7 repelling beads joined by 10 springs

Classical beads a to g move in three dimensions. Each of the springs ab, ad, af, bc, be, bf, cd, ce, cf, cg has the energy r²/2, and each of the 21 pairs of beads adds 1/r, r being their distance. Springs can cross. Enclose the lowest energy E₀.

Bounds are rounded outwards (lower ones down, upper ones up), the best c down, and energies in other dimensions up. Gaps come from the printed bounds.

For any w > 0, 1/r ≥ m(w) − wr²/2 with m = (3/2)w^(1/3), and equality at w = 1/r³. Giving each pair a weight w leaves Σ m(w) plus a quadratic form in the positions, with the matrix Ω = L − L(w), where L is the springs' graph Laplacian and L(w) that of the weights. So Ω ⪰ 0 proves E₀ ≥ Σ m(w).

Equal weights. The degrees are 3, 4, 5, 2, 2, 3, 1, and det(λ − L) = λ(λ⁶ − 20λ⁵ + 156λ⁴ − 602λ³ + 1201λ² − 1166λ + 427). Its lowest nonzero root, 0.9393, must cover the eigenvalue 7w of L(w), so w = 0.1341 (rounded down) and E₀ ≥ 16.12.

Paths. There are 10, 10, 1 pairs at graph distances D = 1, 2, 3. Try w = c/D³. By Cauchy–Schwarz a pair's r² is at most D times the sum of r² along a shortest path, so it loads each spring there by c/D², shared equally among such paths. The eight heaviest loads, divided by c, are
cg: 1 + 4/4 + 1/9 = 2.1111
cd: 1 + (10/3)/4 + (1/3)/9 = 1.8704
ce: 1 + (5/2)/4 = 1.625
cf: 1 + (7/3)/4 + (1/3)/9 = 1.6204
ab bc: 1 + (11/6)/4 + (1/3)/9 = 1.4954
be: 1 + (3/2)/4 = 1.375
ad: 1 + (4/3)/4 + (1/3)/9 = 1.3704
af: 1 + (5/6)/4 + (1/3)/9 = 1.2454
Loads up to 1 keep Ω ⪰ 0, so c ≈ 0.4737. The unrounded c gives m ≈ 1.1693, 0.5846, 0.3898 and E₀ ≥ 17.92. Testing Ω directly allows c = 0.5945, for 19.33.

Free weights. E is convex in the Gram matrix of the beads, so its minimum in 6 dimensions is easy to find, and its unrounded distances give the best w, here rounded down.
pairs | D | r | w | m
ab | 1 | 1.179 | 0.61 | 1.2721
ad | 1 | 1.148 | 0.661 | 1.3066
af | 1 | 1.066 | 0.824 | 1.4063
bc | 1 | 1.103 | 0.744 | 1.3592
be | 1 | 1.097 | 0.757 | 1.3671
bf | 1 | 0.997 | 1 | 1.5000
cd | 1 | 1.341 | 0.414 | 1.1180
ce | 1 | 1.226 | 0.542 | 1.2230
cf | 1 | 1.244 | 0.519 | 1.2054
cg | 1 | 1.352 | 0.404 | 1.1089
ac | 2 | 1.612 | 0.238 | 0.9296
ae | 2 | 2.198 | 0.0942 | 0.6825
bd | 2 | 1.694 | 0.205 | 0.8845
bg | 2 | 2.419 | 0.0706 | 0.6200
de | 2 | 2.286 | 0.0837 | 0.6561
df | 2 | 1.645 | 0.224 | 0.9110
dg | 2 | 2.241 | 0.0888 | 0.6692
ef | 2 | 1.875 | 0.151 | 0.7988
eg | 2 | 2.078 | 0.111 | 0.7209
fg | 2 | 2.386 | 0.0736 | 0.6286
ag | 3 | 2.876 | 0.042 | 0.5214
Ω has the diagonal 0.531, 0.613, 2.139, 0.324, 0.261, 0.208, 0.21, and exact elimination finds only the positive pivots 0.531, 0.327, 2.01, 0.003, 0.005, 0.001. So E₀ ≥ 20.889. Weights of 14 digits (<0.01 s) give 20.902900, and with the best of 150 descents in 3D,
20.902900 ≤ E₀ ≤ 20.902901.

Relative to the upper bound, the gap is 23% with equal weights, 14% with paths, 7.5% with the best c and under 0.0001% with free weights. The relaxed optimum spans 3 dimensions (numerically), with Σx² = 5.30, 2.96, 1.00 along its principal axes. The best energies found in 1D (24.5251) and in 2D (21.2011) obey the same bound.